Effective mass along ∇x from the ground state's density, in a hexagonal lattice with plane group p31m

In the infinite continuum, H = −∇² + (∇²√ρ)/√ρ has ground state √ρ, where

ρ = 1 − 0.08 C₁ − 0.15 C₂ − 0.08 C₃
C₁ = cos x + cos y + cos(x − y)
C₂ = sin(2x − y) − sin(x − 2y) − sin(x + y)
C₃ = cos(3x − 2y) + cos(3x − y) + cos(2x − 3y) + cos(2x + y) + cos(x − 3y) + cos(x + 2y)

The coordinates are the phases of the reciprocal basis vectors, in which ∇² = ∂x² + ∂x∂y + ∂y². For small k along ∇x the lowest band is φ|k|². Bound φ = m/m*, which is also a mean-field condensate's superfluid fraction at this density.

Bounds are rounded outwards (lower ones down, upper ones up). Percentages come from the printed numbers.

For periodic u, the state √ρ exp(iκ(x + u)) has energy κ²J, where J = ⟨ρ|∇(x + u)|²⟩ is a mean over the cell. The best u is exact to order κ², so φ = min J. Subdividing the cell proves 0.27 ≤ ρ ≤ 1.4, so φ ≥ 0.27. By Cauchy–Schwarz, any conserved current also gives a lower bound. A uniform one gives φ ≥ 1/⟨1/ρ⟩ ≥ 0.92. At fixed x, ρ averages to 1 − 0.08 cos x, so the best u(x) gives the harmonic mean of that, φ ≤ 0.997.

Any u has a residual r = ∇·ρ∇(x + u), and correcting it would lower J by exactly ⟨r (−∇·ρ∇)⁻¹ r⟩. Replacing ρ there by its extremes puts the minimum between J − R/0.27 and J − R/1.4, where R = ⟨r (−∇²)⁻¹ r⟩. These 35 waves are needed, with −∇²f = tf:

wave | t | mean square
f₁ = sin x | 1 | 1/2
f₂ = sin y + sin(x − y) | 1 | 1
f₃ = cos(2x − y) − cos(x + y) | 3 | 1
f₄ = sin(3x − y) + sin(2x + y) | 7 | 1
f₅ = sin(3x − 2y) + sin(x + 2y) | 7 | 1
f₆ = sin(2x − 3y) − sin(x − 3y) | 7 | 1
f₇ = cos y − cos(x − y) | 1 | 1
f₈ = sin(2x − y) + sin(x + y) | 3 | 1
f₉ = sin 2x | 4 | 1/2
f₁₀ = cos 2y − cos(2x − 2y) | 4 | 1
f₁₁ = sin 2y + sin(2x − 2y) | 4 | 1
f₁₂ = cos(3x − y) − cos(2x + y) | 7 | 1
f₁₃ = cos(3x − 2y) − cos(x + 2y) | 7 | 1
f₁₄ = cos(2x − 3y) − cos(x − 3y) | 7 | 1
f₁₅ = sin 3x | 9 | 1/2
f₁₆ = sin 3y + sin(3x − 3y) | 9 | 1
f₁₇ = sin(4x − 2y) + sin(2x + 2y) | 12 | 1
f₁₈ = cos(4x − y) − cos(3x + y) | 13 | 1
f₁₉ = sin(4x − y) + sin(3x + y) | 13 | 1
f₂₀ = cos(4x − 3y) − cos(x + 3y) | 13 | 1
f₂₁ = sin(4x − 3y) + sin(x + 3y) | 13 | 1
f₂₂ = cos(3x − 4y) − cos(x − 4y) | 13 | 1
f₂₃ = sin 4x | 16 | 1/2
f₂₄ = cos 4y − cos(4x − 4y) | 16 | 1
f₂₅ = sin 4y + sin(4x − 4y) | 16 | 1
f₂₆ = cos(5x − 2y) − cos(3x + 2y) | 19 | 1
f₂₇ = cos(5x − 3y) − cos(2x + 3y) | 19 | 1
f₂₈ = sin(5x − y) + sin(4x + y) | 21 | 1
f₂₉ = sin(5x − 4y) + sin(x + 4y) | 21 | 1
f₃₀ = sin(4x − 5y) − sin(x − 5y) | 21 | 1
f₃₁ = sin 5x | 25 | 1/2
f₃₂ = sin 5y + sin(5x − 5y) | 25 | 1
f₃₃ = sin(6x − 3y) + sin(3x + 3y) | 27 | 1
f₃₄ = sin(6x − 2y) + sin(4x + 2y) | 28 | 1
f₃₅ = sin(6x − 4y) + sin(2x + 4y) | 28 | 1

∇x·∇C₁ = −f₁ − 0.5 f₂, ∇x·∇C₂ = 1.5 f₃ and ∇x·∇C₃ = −2.5 f₄ − 2 f₅ − 0.5 f₆. So u = 0 has r = 0.08 f₁ + 0.04 f₂ − 0.225 f₃ + 0.2 f₄ + 0.16 f₅ + 0.04 f₆ and R = 0.08²×(1/2)/1 + 0.04²×1/1 + 0.225²×1/3 + 0.2²×1/7 + 0.16²×1/7 + 0.04²×1/7 ≈ 0.03128, giving 0.884 ≤ φ ≤ 0.978, which gains nothing from below. Next vary u in f₁, f₃, f₄ and f₅.

−∇·(C₁∇f₁) = (1/4) f₂ + (3/4) f₈ + f₉
−∇·(C₂∇f₁) = (1/4) f₇ − (1/2) f₁₀ − (5/4) f₁₂
−∇·(C₃∇f₁) = (1/4) f₆ + (3/4) f₈ + (1/2) f₁₁ + (3/4) f₁₆ + (3/2) f₁₇ + (7/4) f₁₉
−∇·(C₁∇f₃) = −(3/4) f₇ − (3/2) f₁₀ + (9/4) f₁₂ + (9/4) f₁₃
−∇·(C₂∇f₃) = (3/4) f₈ − (9/2) f₁₅ − (9/4) f₁₆ + 3 f₁₇
−∇·(C₃∇f₃) = (3/4) f₇ − (3/4) f₁₃ − (3/4) f₁₄ − (9/4) f₁₈ + (9/4) f₂₂ − 3 f₂₄ + (15/4) f₂₆ + (15/4) f₂₇
−∇·(C₁∇f₄) = (13/4) f₅ + (9/4) f₈ + 5 f₉ + (15/2) f₁₅ + (9/2) f₁₇ + (19/4) f₁₉
−∇·(C₂∇f₄) = 2 f₁₀ + (11/4) f₁₂ + (17/4) f₂₀ − (23/4) f₂₆
−∇·(C₃∇f₄) = (1/4) f₂ + (7/4) f₅ + (7/4) f₆ + 3 f₁₇ + 4 f₂₅ + (21/4) f₂₈ + (21/4) f₂₉ + (25/2) f₃₁ + (27/4) f₃₃ + 7 f₃₄
−∇·(C₁∇f₅) = (13/4) f₄ + (9/4) f₈ + (5/2) f₁₁ + (15/4) f₁₆ + (9/2) f₁₇ + (19/4) f₂₁
−∇·(C₂∇f₅) = −(5/4) f₇ − (11/4) f₁₄ + (17/4) f₁₈ − 5 f₂₄ − (23/4) f₂₇
−∇·(C₃∇f₅) = −(1/4) f₂ + (7/4) f₄ − (7/4) f₆ + (3/4) f₈ + 8 f₂₃ + (21/4) f₂₈ + (21/4) f₃₀ + (25/4) f₃₂ + (27/4) f₃₃ + 7 f₃₅

With coefficients c₁, c₃, c₄ and c₅, J = 1 − 0.08 c₁ + 0.45 c₃ − 0.4 c₄ − 0.32 c₅ + 0.5 c₁² + 3 c₃² + 7 c₄² − 0.8 c₄c₅ + 7 c₅². Near its minimum, u = 0.08 f₁ − 0.075 f₃ + 0.03 f₄ + 0.025 f₅ has J ≈ 0.97000 and
r = 0.0417 f₂ − 0.003 f₅ + 0.0423 f₆ − 0.0016875 f₇ + 0.0125625 f₈ + 0.0184 f₉ + 0.012 f₁₀ + 0.0082 f₁₁ − 0.016125 f₁₂ − 0.009 f₁₃ − 0.0058125 f₁₄ + 0.068625 f₁₅ + 0.0376125 f₁₆ + 0.00285 f₁₇ + 0.0294375 f₁₈ + 0.0226 f₁₉ + 0.019125 f₂₀ + 0.0095 f₂₁ − 0.0135 f₂₂ + 0.016 f₂₃ − 0.00075 f₂₄ + 0.0096 f₂₅ − 0.048375 f₂₆ − 0.0440625 f₂₇ + 0.0231 f₂₈ + 0.0126 f₂₉ + 0.0105 f₃₀ + 0.03 f₃₁ + 0.0125 f₃₂ + 0.0297 f₃₃ + 0.0168 f₃₄ + 0.014 f₃₅.
Then R ≈ 0.00313 (its largest parts being 56% from f₂, 8.4% from f₁₅ and 8.2% from f₆), so 0.9584 ≤ φ ≤ 0.9678. The best u has the symmetry of ∇x·∇ρ, and all such waves up to a cutoff give:

symmetrized waves in u | J ≤ | φ ≥ | φ ≤ | width/(1 − φ) | time
14 with t ≤ 7 | 0.9678 | 0.9639 | 0.9671 | 9.5% | 5 ms
34 with t ≤ 19 | 0.96677 | 0.96595 | 0.96661 | 2.0% | 1 ms
78 with t ≤ 43 | 0.966481 | 0.966435 | 0.966473 | 0.11% | 6 ms
175 with t ≤ 97 | 0.96646274 | 0.96646163 | 0.96646253 | 0.0027% | 3 ms

So 1.03470126 ≤ m*/m ≤ 1.03470223. Second order in ρ − 1 gives 1 − 0.03128, which is provably too high, by about 6.7% of 1 − φ.

Changing the modulation gives:

ρ | second order | certified φ
1 − 0.04 C₁ − 0.075 C₂ − 0.04 C₃ | 0.9922 | [0.9920, 0.9921]
1 + 0.04 C₁ + 0.075 C₂ + 0.04 C₃ | 0.9922 | [0.9921, 0.9922]
1 − 0.15 C₂ − 0.08 C₃ | 0.9735 | [0.9724, 0.9725]
1 − 0.08 C₁ − 0.08 C₃ | 0.9856 | [0.9839, 0.9840]
1 − 0.08 C₁ − 0.15 C₂ | 0.9783 | [0.9775, 0.9776]